Stretching zero-point energy of difluoroacetic acid

Consider the 7 bonds of difluoroacetic acid (SMILES O=C(O)C(F)F), with the dihedrals H–C–C–O(terminal) near 125° and O–C–O–H near 0°, leaving out all other motion: 1 is C–F (1.342 Å, a = 2.08 Å⁻¹); 2 is C–C (1.538 Å, a = 1.85 Å⁻¹); 3 is C–O (1.198 Å, a = 2.24 Å⁻¹); 4 is C–O (1.340 Å, a = 2.22 Å⁻¹); 5 is C–F (1.356 Å, a = 2.07 Å⁻¹); 6 is C–H (1.105 Å, a = 1.95 Å⁻¹); 7 is O–H (0.973 Å, a = 2.32 Å⁻¹). With Δrᵢ a bond's extension and aᵢ its Morse parameter, let xᵢ = aᵢΔrᵢ ∈ ℝ, pᵢ = −i∂/∂xᵢ and yᵢ = 1 − exp(−xᵢ). Wilson's kinetic matrix and B3LYP/def2-SVP force constants, rounded and without couplings under 0.4%, give symmetric matrices g and f. In cm⁻¹, H = p·gp + y·fy, with

p·gp = 9.92p₁² + 9.62p₂² + 12.3p₃² + 12.1p₄² + 9.82p₅² + 68.9p₆² + 95.7p₇² − 3.6(p₁p₂ + p₅p₆) − 4p₁p₅ − 3.8p₁p₆ − 6.7p₂p₃ − 3.9p₂p₄ − 3.5p₂p₅ − 3.7p₂p₆ − 8.1p₃p₄ − 3.3p₄p₇,
y·fy = 38600y₁² + 30800y₂² + 72700y₃² + 34900y₄² + 36300y₅² + 34300y₆² + 36900y₇² + 4000y₁y₂ + 990y₁y₃ + 670y₁y₄ + 9500y₁y₅ + 2800(y₁y₆ + y₅y₆) + 5300y₂y₃ + 3800y₂y₄ + 4600y₂y₅ + 980y₂y₆ − 450y₂y₇ + 13000y₃y₄ + 1000y₃y₅ − 920y₃y₇ + 1100y₄y₅ + 1700y₄y₇.

Bound its lowest eigenvalue E. All claims are about this model, not about experiment.

Bounds, including any figure marked "at least", are rounded outwards (lower ones down, upper ones up); within lower bounds, ε and d·η/2 are rounded up, and the bonds' energies down. The percentages below come from the printed numbers.

Uncoupled, each bond would be a Morse oscillator with energy √(gᵢᵢfᵢᵢ) − gᵢᵢ/4, in all 616.319 + 541.926 + 942.552 + 646.813 + 594.593 + 1520.068 + 1855.258 = 6717.529. Since |2gᵢⱼpᵢpⱼ| ≤ ε(gᵢᵢpᵢ² + gⱼⱼpⱼ²) for ε = |gᵢⱼ|/√(gᵢᵢgⱼⱼ), and likewise for f, paying for the cross terms leaves the shares (0.539, 0.073, 0.36, 0.438, 0.546, 0.785, 0.951) of the gᵢᵢ and (0.755, 0.734, 0.784, 0.762, 0.738, 0.905, 0.96) of the fᵢᵢ. So E ≥ 393.4 + 125.82 + 501.26 + 374.09 + 377.65 + 1282.21 + 1772.78 = 4827.21, and with one quantum in bond 2 the next level is at least 5077.81.

Completing a square with any vector field F(x) gives p·gp ≥ div F − F·g⁻¹F. Take F = N(y − η) for a matrix N with diagonal d, so that div F = Σdᵢ(1 − yᵢ), and put η = f⁻¹d/2. What remains is a quadratic form, and

E ≥ tr N − d·η/2 whenever f − Nᵀg⁻¹N ⪰ 0.

For N = diag(478.1, 258.9, 637.6, 441.7, 466.2, 1427.5, 1845.2) that matrix has the pivots 12500, 20700, 24700, 11300, 9030, 1090, 0.536, and E ≥ 5555.2 − 42.46. The choice N = √(gf) makes the matrix vanish. Its trace is half the sum of the harmonic frequencies 841.7, 1151.2, 1248.9, 1301.3, 1908.8, 3070.7, 3757.5, which before their rounding is at least 6640.11. It has d = (603.32, 507.07, 917.69, 616.74, 581.21, 1535.25, 1878.83) and η = (0.00585, 0.00636, 0.00556, 0.00669, 0.00582, 0.0218, 0.0254), whose unrounded values give d·η/2 ≤ 50.31.

From above, take the product of exp(−bᵢ(1 − mᵢ)xᵢ + bᵢyᵢ), with b = (62.38, 56.58, 76.88, 53.71, 60.8, 22.31, 19.64) and means ⟨y⟩ = m = (0.006, 0.00691, 0.0057, 0.0071, 0.00597, 0.0218, 0.0254). Its energy is 3335.05 (kinetic) + 3334.79 (variances) + 51.12 (m·fm). Ritz's method multiplies it by polynomials in y. Each distance below is to the best opposite bound, 6589.80 or 6590.26, relative to the anharmonic correction 50.31.

method | bound | distance | time
N diagonal | ≥ 5512.74 | 2140% | 30 ms
N on bonds that meet (27 entries) | ≥ 6576.1 | 28% | 60 ms
N full (49 entries) | ≥ 6589.80 | 0.91% | 30 ms
degree 0 (1 function) | ≤ 6721.0 | 261% | 50 ms
degree 2 (36 functions) | ≤ 6602.7 | 26% | 50 ms
degree 4 (330 functions) | ≤ 6591.6 | 3.6% | 70 ms
degree 6 (1716 functions) | ≤ 6590.40 | 1.2% | 100 ms
degree 8 (6435 functions) | ≤ 6590.26 | 0.91% | 500 ms

Temple's inequality cannot start, since 5077.81 is 1510 below the trial energy. So 6589.80 ≤ E ≤ 6590.26 for difluoroacetic acid, and the uncoupled value is too high by at least 120.

Forcing some entries of N to zero, and maximizing its trace again, shows what the 5 kinds of pair with the largest |NᵢⱼNⱼᵢ| are worth; the loss is the fall in the lower bound. Couplings are relative to the geometric mean of the diagonal, and the correlation of the y's is the Ritz state's.

pairs | bonds | in g | in f | correlation | loss
(2,3) | C–C, C–O | −0.308 | 0.056 | −0.182 | 200
(3,4) | C–O, C–O | −0.332 | 0.129 | −0.232 | 170
(2,4) | C–C, C–O | −0.181 | 0.058 | −0.137 | 100
(1,2) | C–F, C–C | −0.184 | 0.058 | −0.124 | 77
(2,5) | C–C, C–F | −0.180 | 0.069 | −0.128 | 68

For other masses, recalculate the full N, and the Ritz value at degree 8 with b and m adapted to the new g. A deuteron on bond 6 makes g₆₆ = 37.12 and 6184.34 ≤ E ≤ 6184.81. A deuteron on bond 7 makes g₇₇ = 50.72 and 6089.31 ≤ E ≤ 6089.77. In this model deuterium therefore prefers bond 7 (O–H), by at least 94 cm⁻¹.

Gaps and ratios use the printed bounds unless stated. Intermediate decimals and uncertified values are each rounded from full precision. The final lower bound is that of the full N, kept to eight decimals.